Lattice gas on the triangular bilayer, with V₁, V₁′, V₂ and W

The infinite triangular bilayer consists of the integer points (x, y, z) with z = 0 or 1, with metric R² = x² + xy + y² + z². Each site has an occupation n = 0 or 1, and H = Σ V nᵢnⱼ + Σ W nᵢnⱼnₖ, counting each pair once, with couplings labelled by symmetry class. W acts on every image of the equilateral triangle (0,0,0), (1,0,0), (0,1,0) (2 per site).

class | R² | example | pairs per site
1 | 1 | (0,0,0) to (1,0,0), Δz = 0 | 3
1′ | 1 | (0,0,0) to (0,0,1), Δz = ±1 | 1/2
2 | 2 | (0,0,0) to (1,0,1) | 3

Bound the least energy per site E₀ at each density θ from 0 to 1, for (V₁, V₁′, V₂, W) = (3, 1, −1, 1), (10, 6, 8, −1), (3, 3, 1, 1), (5, 5, 2, −2) and (10, 6, 7, −5).

With spatial averages θ = ⟨n⟩, P = ⟨nᵢnⱼ⟩ and T = ⟨nᵢnⱼnₖ⟩, the energy per site is E = 3V₁P₁ + (1/2)V₁′P₁′ + 3V₂P₂ + 2WT. An inequality that holds in every state of a small cluster can be averaged over all the cluster's symmetry images. That makes it a linear constraint on these moments in any configuration, periodic or not. Below, a, b, c, … are the values on a cluster's sites, in order, and brackets give the classes of their pairs. Coexisting domains of two structures attain the chord between their points (θ, E). Kanamori's method proves a chord to be E₀ by writing E minus the chord as a sum of nonnegative terms.

For (3, 1, −1, 1), E = 9P₁ + (1/2)P₁′ − 3P₂ + 2T. A search of periodic cells suggests these structures, with moments (θ, P₁, P₁′, P₂, T):
I: the empty lattice; (0, 0, 0, 0, 0); E = 0
II: particles only where x − y + z ≡ 0 mod 3 (6-site cell); (1/3, 0, 0, 1/6, 0); E = −1/2
III: particles only where y + z ≡ 0 mod 2 (4-site cell); (1/2, 1/6, 0, 1/3, 0); E = 1/2
IV: vacancies only where x − y + z ≡ 0 mod 3 (6-site cell); (2/3, 1/3, 1/3, 1/2, 0); E = 5/3
V: the full lattice; (1, 1, 1, 1, 1); E = 17/2

On the triangle a (0,0,0), b (0,1,0), c (1,0,1) [ab in class 1; ac, bc in 2], the integer N = a+b−c has ⟨N⟩ = θ and ⟨N²⟩ = 3θ + 2P₁ − 4P₂, so N(N−1) ≥ 0 gives L₁ = θ + P₁ − 2P₂ ≥ 0.
Chord I–II is exact, as E + (3/2)θ = (3/2)L₁ + (15/2)P₁ + (1/2)P₁′ + 2T ≥ 0.
On the equilateral triangle a (0,0,0), b (1,0,0), c (0,1,0) [all pairs in class 1], (a+b+c−1)(a+b+c−2) ≥ 0 gives L₂ = 1 − 3θ + 3P₁ ≥ 0.
Chord II–III is exact, as E − (6θ − 5/2) = (3/2)L₁ + (5/2)L₂ + (1/2)P₁′ + 2T ≥ 0.
On (0,0,0), (0,0,1) [in class 1′], L₃ = ⟨(1−a)(1−b)⟩ = 1 − 2θ + P₁′ ≥ 0.
Chord III–IV is exact, as E − (7θ − 3) = (3/2)L₁ + (5/2)L₂ + (1/2)L₃ + 2T ≥ 0.
On (0,0,0), (1,0,0) [in class 1], L₄ = ⟨(1−a)(1−b)⟩ = 1 − 2θ + P₁ ≥ 0.
On (0,0,0), (1,0,0), (0,1,0) [all pairs in class 1; abc in T], ⟨a(1−b)(1−c) + b(1−a)(1−c) + c(1−a)(1−b)⟩ = 3θ − 6P₁ + 3T, so L₅ = θ − 2P₁ + T ≥ 0.
Chord IV–V is exact, as E − ((41/2)θ − 12) = (3/2)L₁ + (1/2)L₃ + (23/2)L₄ + 2L₅ ≥ 0.

So at chemical potential μ the ground state has θ = 1/3 for −3/2 < μ < 6, θ = 1/2 for 6 < μ < 7 and θ = 2/3 for 7 < μ < 41/2. A linear program at fixed θ also bounds E₀, starting from the range that the one-site moment leaves each term alone (Fréchet's inequalities). The table gives its bound at the θ of II, III and IV as larger clusters are admitted, and the worst gap there, relative to the 49/27 by which IV beats a random arrangement with the same θ, which has E = 94/27.

θ | 1/3 | 1/2 | 2/3 | gap
each term alone (Fréchet) | −1 | −3/2 | 7/6 | 110%
plus L on ≤ 3 sites | −1/2 | 1/2 | 5/3 | 0

For (10, 6, 8, −1), E = 30P₁ + 3P₁′ + 24P₂ − 2T. The candidates are:
I: θ = 0, E = 0
VI: particles only at (0,0,1), with periods (1,1,0), (−1,2,0) (6-site cell); (1/6, 0, 0, 0, 0); E = 0
VII: particles only where x − y ≡ 0 mod 3 (6-site cell); (1/3, 0, 1/3, 0, 0); E = 1
VIII: particles only at (0,0,0), (1,0,0), (0,0,1), with periods (1,1,0), (−1,2,0) (6-site cell); (1/2, 1/6, 1/3, 1/6, 0); E = 10
IX: vacancies only where x − y ≡ 0 mod 3 (6-site cell); (2/3, 1/3, 2/3, 1/3, 0); E = 20
X: vacancies only at (0,0,0), with periods (1,1,0), (−1,2,0) (6-site cell); (5/6, 2/3, 2/3, 2/3, 1/2); E = 37
V: θ = 1, E = 55

On the sites of L₅, ⟨ab(1−c) + ac(1−b) + bc(1−a)⟩ = 3P₁ − 3T, so L₆ = P₁ − T ≥ 0.
Chord I–VI is exact, as E = 2L₆ + 28P₁ + 3P₁′ + 24P₂ ≥ 0.
On a (0,0,0), b (1,0,0), c (0,1,0), d (0,0,1), e (1,0,1), f (0,1,1) [ab, ac, bc, de, df, ef in 1; ad, be, cf in 1′; ae, af, bd, bf, cd, ce in 2], N = a+b+c+d+e+f has ⟨N⟩ = 6θ and ⟨N²⟩ = 6θ + 12P₁ + 6P₁′ + 12P₂, so (N−1)(N−2) ≥ 0 gives L₇ = 1 − 6θ + 6P₁ + 3P₁′ + 6P₂ ≥ 0.
Chord VI–VII is exact, as E − (6θ − 1) = 2L₆ + L₇ + 22P₁ + 18P₂ ≥ 0.
On the sites of L₁, (a+b+c−1)(a+b+c−2) ≥ 0 gives L₈ = 1 − 3θ + P₁ + 2P₂ ≥ 0.
On the sites of L₅, L₉ = ⟨(1−a)(1−b)(1−c)⟩ = 1 − 3θ + 3P₁ − T ≥ 0.
On the sites of L₇, N = a+b+c+d+e+f has ⟨N⟩ = 6θ and ⟨N²⟩ = 6θ + 12P₁ + 6P₁′ + 12P₂, so (N−2)(N−3) ≥ 0 gives L₁₀ = 1 − 4θ + 2P₁ + P₁′ + 2P₂ ≥ 0.
Chord VII–VIII is exact, as E − (54θ − 17) = 3L₂ + 9L₈ + 2L₉ + 3L₁₀ ≥ 0.
On the sites of L₇, N = a+b+c+d+e+f has ⟨N⟩ = 6θ and ⟨N²⟩ = 6θ + 12P₁ + 6P₁′ + 12P₂, so (N−3)(N−4) ≥ 0 gives L₁₁ = 2 − 6θ + 2P₁ + P₁′ + 2P₂ ≥ 0.
Chord VIII–IX is exact, as E − (60θ − 20) = 3L₂ + 9L₈ + 2L₉ + 3L₁₁ ≥ 0.
On (0,0,0), (1,0,1) [in class 2], L₁₂ = ⟨(1−a)(1−b)⟩ = 1 − 2θ + P₂ ≥ 0.
On the sites of L₇, N = a+b+c+d+e+f has ⟨N⟩ = 6θ and ⟨N²⟩ = 6θ + 12P₁ + 6P₁′ + 12P₂, so (N−4)(N−5) ≥ 0 gives L₁₃ = 10 − 24θ + 6P₁ + 3P₁′ + 6P₂ ≥ 0.
Chord IX–X is exact, as E − (102θ − 48) = 18L₄ + 2L₉ + 18L₁₂ + L₁₃ ≥ 0.
Chord X–V is exact, as E − (108θ − 53) = 3L₃ + 24L₄ + 2L₉ + 24L₁₂ ≥ 0.
So θ = 1/6 for 0 < μ < 6, θ = 1/3 for 6 < μ < 54, θ = 1/2 for 54 < μ < 60, θ = 2/3 for 60 < μ < 102 and θ = 5/6 for 102 < μ < 108.

For (3, 3, 1, 1), E = 9P₁ + (3/2)P₁′ + 3P₂ + 2T. The candidates are:
I: θ = 0, E = 0
VI: θ = 1/6, E = 0
II: θ = 1/3, E = 1/2
III: θ = 1/2, E = 5/2
IV: θ = 2/3, E = 5
X: θ = 5/6, E = 10
V: θ = 1, E = 31/2

Chord I–VI is exact, as E = 9P₁ + (3/2)P₁′ + 3P₂ + 2T ≥ 0.
Chord VI–II is exact, as E − (3θ − 1/2) = (1/2)L₇ + 6P₁ + 2T ≥ 0.
Chord II–III is exact, as E − (12θ − 7/2) = 2L₂ + (3/2)L₁₀ + 2T ≥ 0.
Chord III–IV is exact, as E − (15θ − 5) = 2L₂ + (3/2)L₁₁ + 2T ≥ 0.
Chord IV–X is exact, as E − (30θ − 15) = 10L₄ + 2L₅ + (1/2)L₁₃ ≥ 0.
Chord X–V is exact, as E − (33θ − 35/2) = (3/2)L₃ + 13L₄ + 2L₅ + 3L₁₂ ≥ 0.
So θ = 1/6 for 0 < μ < 3, θ = 1/3 for 3 < μ < 12, θ = 1/2 for 12 < μ < 15, θ = 2/3 for 15 < μ < 30 and θ = 5/6 for 30 < μ < 33.

For (5, 5, 2, −2), E = 15P₁ + (5/2)P₁′ + 6P₂ − 4T. The candidates are:
I: θ = 0, E = 0
VI: θ = 1/6, E = 0
VII: θ = 1/3, E = 5/6
VIII: θ = 1/2, E = 13/3
XI: vacancies only at (0,0,1), (1,0,1), with periods (1,1,0), (−1,2,0) (6-site cell); (2/3, 1/2, 1/3, 1/3, 1/2); E = 25/3
X: θ = 5/6, E = 41/3
V: θ = 1, E = 39/2

Chord I–VI is exact, as E = 4L₆ + 11P₁ + (5/2)P₁′ + 6P₂ ≥ 0.
Chord VI–VII is exact, as E − (5θ − 5/6) = 4L₆ + (5/6)L₇ + 6P₁ + P₂ ≥ 0.
On a (0,0,0), b (1,0,0), c (0,1,0), d (0,0,1), e (1,0,1), f (0,1,1), add these lines, whose means follow the arrows:
  −3(a + b + c + d + e + f) → −18θ
  2(ab + ac + bc + de + df + ef) → 12P₁
  ad + be + cf → 3P₁′
  ae + af + bd + bf + cd + ce → 6P₂
  −2(abc + def) → −4T
Over 2⁶ states the least sum is −5, so L₁₄ = 5 − 18θ + 12P₁ + 3P₁′ + 6P₂ − 4T ≥ 0.
Chord VII–VIII is exact, as E − (21θ − 37/6) = (5/6)L₂ + (1/2)L₈ + (2/3)L₉ + (5/6)L₁₄ ≥ 0.
On the sites of L₁₄, add:
  −2(a + b + c + d + e + f) → −12θ
  ab + ac + bc + de + df + ef → 6P₁
  ae + af + bd + bf + cd + ce → 6P₂
  −(abc + def) → −2T
Over 2⁶ states the least sum is −4, so L₁₅ = 2 − 6θ + 3P₁ + 3P₂ − T ≥ 0.
Chord VIII–XI is exact, as E − (24θ − 23/3) = (7/3)L₉ + (3/2)L₁₁ + (1/3)L₁₄ + (1/3)L₁₅ ≥ 0.
Chord XI–X is exact, as E − (32θ − 13) = L₃ + 4L₉ + 3L₁₂ + (1/2)L₁₃ ≥ 0.
Chord X–V is exact, as E − (35θ − 31/2) = (5/2)L₃ + 3L₄ + 4L₉ + 6L₁₂ ≥ 0.
So θ = 1/6 for 0 < μ < 5, θ = 1/3 for 5 < μ < 21, θ = 1/2 for 21 < μ < 24, θ = 2/3 for 24 < μ < 32 and θ = 5/6 for 32 < μ < 35.

For (10, 6, 7, −5), E = 30P₁ + 3P₁′ + 21P₂ − 10T. The candidates are:
I: θ = 0, E = 0
VI: θ = 1/6, E = 0
VII: θ = 1/3, E = 1
XI: θ = 2/3, E = 18
V: θ = 1, E = 44

Chord I–VI is exact, as E = 10L₆ + 20P₁ + 3P₁′ + 21P₂ ≥ 0.
Chord VI–VII is exact, as E − (6θ − 1) = 10L₆ + L₇ + 14P₁ + 15P₂ ≥ 0.
Chord VII–XI is exact, as E − (51θ − 16) = L₉ + L₁₄ + 5L₁₅ ≥ 0.
Chord XI–V is exact, as E − (78θ − 34) = 3L₃ + 10L₉ + 21L₁₂ ≥ 0.
So θ = 1/6 for 0 < μ < 6, θ = 1/3 for 6 < μ < 51 and θ = 2/3 for 51 < μ < 78.

The searches whose results were kept took 1 s.